Casimir bounds for a Heisenberg magnet on an infinite decorated chain of five sites per cell

Site i has spin sᵢ and spin vector Sᵢ (ħ = 1). H is the sum of h over all shifts of the site numbers by multiples of 5. Enclose the ground-state energy per cell, e₀, for
  (a) h = S₁·S₃ + S₁·S₄ + S₁·S₅ + S₁·S₇ + 2S₂·S₃ + S₃·S₄ + 2S₃·S₇ + 2S₄·S₇ + 2S₅·S₁₀, with spin 5/2 on sites 1 and 5; 1/2 on sites 2, 3 and 4
  (b) h = 3S₁·S₃ + 3S₁·S₄ + 2S₁·S₅ + 3S₁·S₇ + S₂·S₃ + S₃·S₄ + S₃·S₇ + 3S₄·S₇ + 3S₅·S₁₀, with all spins 1/2

Bounds are rounded outwards (lower ones down, upper ones up). Percentages come from the rounded numbers as printed.

(a) Giving each term its own lowest eigenvalue, e₀ ≥ −147/4. Larger blocks can do better, and the addition of angular momenta solves some of them. Translates of a term count as the same term.

If the spins of two groups of sites add up to p ≥ q, the scalar product of their spin vectors is at least −q(p + 1). Allowing stars (a site with some of its neighbours), write h as the sum of the left sides in
  S₇·(S₁ + S₃ + S₄ + S₈) ≥ −(1/2)·5 = −5/2
  S₃·(S₁ + S₂ + S₄ + S₇) ≥ −5/2
  S₄·(S₁ + S₇) ≥ −(1/2)·4 = −2
  S₁₀·(S₅ + S₆ + S₁₅) ≥ −(5/2)·(17/2) = −85/4
The shared terms add up: 1 + 1 = 2 for S₃·S₇, S₄·S₇, S₂·S₃; 1·2 = 2 for S₅·S₁₀. So e₀ ≥ −113/4 = −28.25.

Over all pairs of a group with total spin S, Σ Sᵢ·Sⱼ = [S(S+1) − Σ sᵢ(sᵢ+1)]/2. Allowing fully connected groups, write h as the sum of the left sides in
  S₂·S₃ ≥ −(1/2)·(3/2) = −3/4
  S₇·(S₃ + S₄ + S₈) ≥ −(1/2)·(5/2) = −5/4
  S₁₀·(S₅ + S₆ + S₁₅) ≥ −85/4
  S₁·S₃ + S₁·S₄ + S₁·S₇ + S₃·S₄ + S₃·S₇ + S₄·S₇ ≥ (2 − 35/4 − 3·(3/4))/2 = −9/2
Here 1 + 1 = 2 for S₂·S₃, S₃·S₇, S₄·S₇; 1·2 = 2 for S₅·S₁₀. So e₀ ≥ −111/4 = −27.75. Allowing bipartite blocks (two groups with every bond between them) gains nothing.

For an upper bound, take the state, repeated every ten sites, with
  S₃ and S₁ + S₂ (spin 3) coupled to spin 5/2 up, with scalar product −2 and ⟨S₁ᶻ⟩ = 50/21, ⟨S₂ᶻ⟩ = 10/21, ⟨S₃ᶻ⟩ = −5/14
  S₆ and S₉ coupled to spin 2 down, with scalar product −7/4 and ⟨S₆ᶻ⟩ = −7/3, ⟨S₉ᶻ⟩ = 1/3
  the singlet S₇·S₈ = −3/4
  S₁₀ᶻ = 5/2, S₄ᶻ = −1/2, S₅ᶻ = −5/2
The moments follow from a rule: if spins p and q are coupled to total spin S with Sᶻ = S, the first has the mean z component [S(S+1) + p(p+1) − q(q+1)]/(2S + 2). In a group of sites at its largest spin p, Sᵢ acts as sᵢ/p times the group's spin, and an inner bond gives sᵢsⱼ. A bond between separate factors of the state gives ⟨Sᵢᶻ⟩⟨Sⱼᶻ⟩. Two cells give e₀ ≤ [−5/3 + (50/21)·(−1/2) + (50/21)·(−5/2) + 2·(−1/3) + (−5/14)·(−1/2) + 2·(−5/2)·(5/2) − 7/4 + (−7/3)·(5/2) + (−7/3)·(10/21) + 2·(−3/4) + 2·(1/3)·(10/21) + 2·(5/2)·(−5/2)]/2 = −2783/126 ≤ −22.0873.

Hence −27.75 ≤ e₀ ≤ −22.0873, a gap of 26% of the trial energy's depth below the spectrum's mean (at 0).

(b) Term by term, e₀ ≥ −15.

Allowing stars, write h as the sum of the left sides in
  S₁·S₃ ≥ −3/4
  S₇·S₄ ≥ −3/4
  2S₁·(S₃ + S₄ + S₅ + S₇) ≥ −2·(1/2)·3 = −3
  S₇·(S₁ + S₃ + S₄ + S₈) ≥ −(1/2)·3 = −3/2
  S₄·(S₁ + S₃ + S₇) ≥ −5/4
  (3/2)S₁₀·(S₅ + S₁₅) ≥ −(3/2)·(1/2)·2 = −3/2
Here 1 + 2 = 3 for S₁·S₃; 1 + 1 + 1 = 3 for S₄·S₇; 2 + 1 = 3 for S₁·S₄, S₁·S₇; (3/2)·2 = 3 for S₅·S₁₀. So e₀ ≥ −35/4 = −8.75.

Allowing fully connected groups, write h as the sum of the left sides in
  (1/2)S₁·S₃ ≥ −(1/2)·(1/2)·(3/2) = −3/8
  (1/2)S₁·(S₃ + S₅) ≥ −(1/2)·(1/2)·2 = −1/2
  S₃·(S₁ + S₂) ≥ −(1/2)·2 = −1
  (3/2)S₁₀·(S₅ + S₆ + S₁₅) ≥ −(3/2)·(1/2)·(5/2) = −15/8
  S₁·S₃ + S₁·S₄ + S₁·S₇ + S₃·S₄ + S₃·S₇ + S₄·S₇ ≥ (0 − 4·(3/4))/2 = −3/2
  2[S₁·S₄ + S₁·S₇ + S₄·S₇] ≥ 2(3/4 − 3·(3/4))/2 = −3/2
Here 1/2 + 1/2 + 1 + 1 = 3 for S₁·S₃; 1/2 + 3/2 = 2 for S₁·S₅; (3/2)·2 = 3 for S₅·S₁₀; 1 + 2 = 3 for S₁·S₄, S₁·S₇, S₄·S₇. So e₀ ≥ −27/4 = −6.75. Allowing bipartite blocks gains nothing.

For an upper bound, take the state, repeated every ten sites, with
  the singlets S₁·S₃ = S₄·S₇ = S₅·S₁₀ = S₆·S₈ = S₉·S₁₂ = −3/4
Two cells give e₀ ≤ [3·(−3/4) + 3·(−3/4) + 3·(−3/4) + 3·(−3/4) + 3·(−3/4)]/2 = −45/8 = −5.625.

Hence −6.75 ≤ e₀ ≤ −5.625, a gap of 20% of the trial energy's depth below the spectrum's mean (at 0).